Stability against breakup of charges (−1, +2, +1, −2) of masses (10, 5, 5, 1)

Four point charges move in continuous three-dimensional space, with H = Σ pᵢ²/2mᵢ + Σᵢ<ⱼ qᵢqⱼ/rᵢⱼ and ħ = 1. Particles 1 to 4 have charges −1, +2, +1, −2 and masses 10, 5, 5, 1. E is the bottom of the spectrum, at zero total momentum. Labels such as 12 name groups of particles. Is there a bound state, and by how much?

All bounds are rounded outwards (lower ones down, upper ones up), with T and the required −V rounded up. Percentages come from the printed numbers and, except the first trial function's, are rounded down.

By the HVZ theorem the continuum starts at the lowest breakup into two fragments. A trial energy proves binding only against lower bounds on those. A fragment with no attraction counts as 0, and a pair with attraction −g/r and ν = 1/mᵢ + 1/mⱼ has −g²/(2ν). Triples are bounded below by a verified local energy (Barta) or by their pairs. Upper bounds come from Gaussians or from their own breakups. Rounded outwards:
12: g = 2, ν = 0.3, energy [−6.6667, −6.6666]
13: g = 1, ν = 0.3, energy [−1.6667, −1.6666]
24: g = 4, ν = 1.2, energy [−6.6667, −6.6666]
34: g = 2, ν = 1.2, energy [−1.6667, −1.6666]
123: [−6.6774, −6.6666], not shown to be below its pair 12
124: [−8.8456, −8.8197], at least 32% below its pair 12
134: [−1.6750, −1.6666], not shown to be below its pair 13
234: [−6.6797, −6.6666], not shown to be below its pair 24

The breakups are:
fragments | their charges | energy
124 + 3 | −1, +1 | [−8.8456, −8.8197]
13 + 24 | 0, 0 | [−8.3334, −8.3332]
12 + 34 | +1, −1 | [−8.3334, −8.3332]
234 + 1 | +1, −1 | [−6.6797, −6.6666]
123 + 4 | +2, −2 | [−6.6774, −6.6666]
134 + 2 | −2, +2 | [−1.6750, −1.6666]
14 + 23 | −3, +3 | 0
The lowest is 124 + 3. If the lowest breakup has oppositely charged fragments, their 1/r tail binds them. So it's enough to get below the breakups whose fragments aren't oppositely charged, which lie at or above −8.3334 (13 + 24). The fragments 124 + 3 already do, so the system is bound whatever a trial function gives.

A first trial function is exp(−Σ aᵢⱼrᵢⱼ²), with a₁₂ = 12, a₁₃ = 0.41, a₂₄ = 0.83, a₃₄ = 0.48 and the rest zero. Its kinetic energy is (3/2)Σaν ≈ (3/2)(12 × 0.3 + 0.41 × 0.3 + 0.83 × 1.2 + 0.48 × 1.2) ≈ 7.94. Each ⟨1/r⟩ is √(8/(πΩ)), where Ω is the pair's resistance in a network of conductances aᵢⱼ: Ω₁₂ = 0.08214, Ω₁₃ = 1.415, Ω₁₄ = 1.003, Ω₂₃ = 1.427, Ω₂₄ = 0.9550, Ω₃₄ = 1.336. The potential energy is −2 × 5.568 − 1.342 + 2 × 1.593 + 2 × 1.336 − 4 × 1.633 − 2 × 1.381 ≈ −15.91. The total, about −7.97, is 9.9% short of −8.8456.

Sums of such Gaussians, with every aᵢⱼ locally optimized as a random search adds terms, under a growing cap on their widths, give in ball arithmetic the upper bounds U. Margins are relative, and rounded down.
Gaussians | U | margin below −8.8456 | below −8.8197 (no proof) | seconds
1 | −7.98 | −9.79% | −9.53% | 0.03
3 | −9.19 | 3.89% | 4.19% | 0.1
8 | −9.66 | 9.20% | 9.52% | 0.3
20 | −9.8233 | 11.0% | 11.3% | 1.3
60 | −9.8692 | 11.5% | 11.8% | 3.5
200 | −9.8735 | 11.6% | 11.9% | 12

U first passes −8.8456 with three Gaussians. The system is bound, by at least 1.02. A separate splitting of H into triples gives E ≥ −10.508, so the binding energy is at most 1.69.

In the last trial state (⟨1/r⟩ is rounded so as to raise the energy, and ⟨r⟩ is uncertified):
pairs | qᵢqⱼ | ⟨1/r⟩ | ⟨r⟩ | ⟨r⟩ of the pair alone
12 | −2 | 6.1516 | 0.254 | 0.225
13 | −1 | 1.5658 | 0.855 | 0.450
14 | +2 | 1.9217 | 0.712 | –
23 | +2 | 1.4272 | 0.877 | –
24 | −4 | 2.3060 | 0.669 | 0.450
34 | −2 | 1.6755 | 0.860 | 0.900
Its potential energy is thus V ≤ −19.746, and its kinetic energy is found to be T ≤ 19.871/m₁ + 21.180/m₂ + 1.9202/m₃ + 3.2666/m₄. For other masses the same state, best dilated, gives E ≤ −V²/(4T). That proves binding if it's below each breakup whose fragments don't have opposite charges, since a 1/r tail binds any that do. For example:
change | T | E ≤ | those breakups ≥ | verdict
m₁ × 0.8 | 10.371 | −9.398 | −8.206 (13 + 24) | bound
m₁ × 1.25 | 9.4764 | −10.286 | −8.453 (13 + 24) | bound
m₂ × 0.8 | 10.933 | −8.915 | −8.067 (13 + 24) | bound
m₂ × 1.25 | 9.0266 | −10.798 | −8.564 (13 + 24) | bound
m₃ × 0.8 | 9.9698 | −9.777 | −8.096 (13 + 24) | bound
m₃ × 1.25 | 9.7970 | −9.949 | −8.590 (13 + 24) | bound
m₄ × 0.8 | 10.691 | −9.117 | −7.184 (13 + 24) | bound
m₄ × 1.25 | 9.2205 | −10.571 | −9.667 (13 + 24) | bound
At the original masses it's enough that −V ≥ 18.692 > √(4 × 9.8738 × 8.8456). The repulsions add up to at most 6.698 and can only raise thresholds, so they could all be 15% stronger.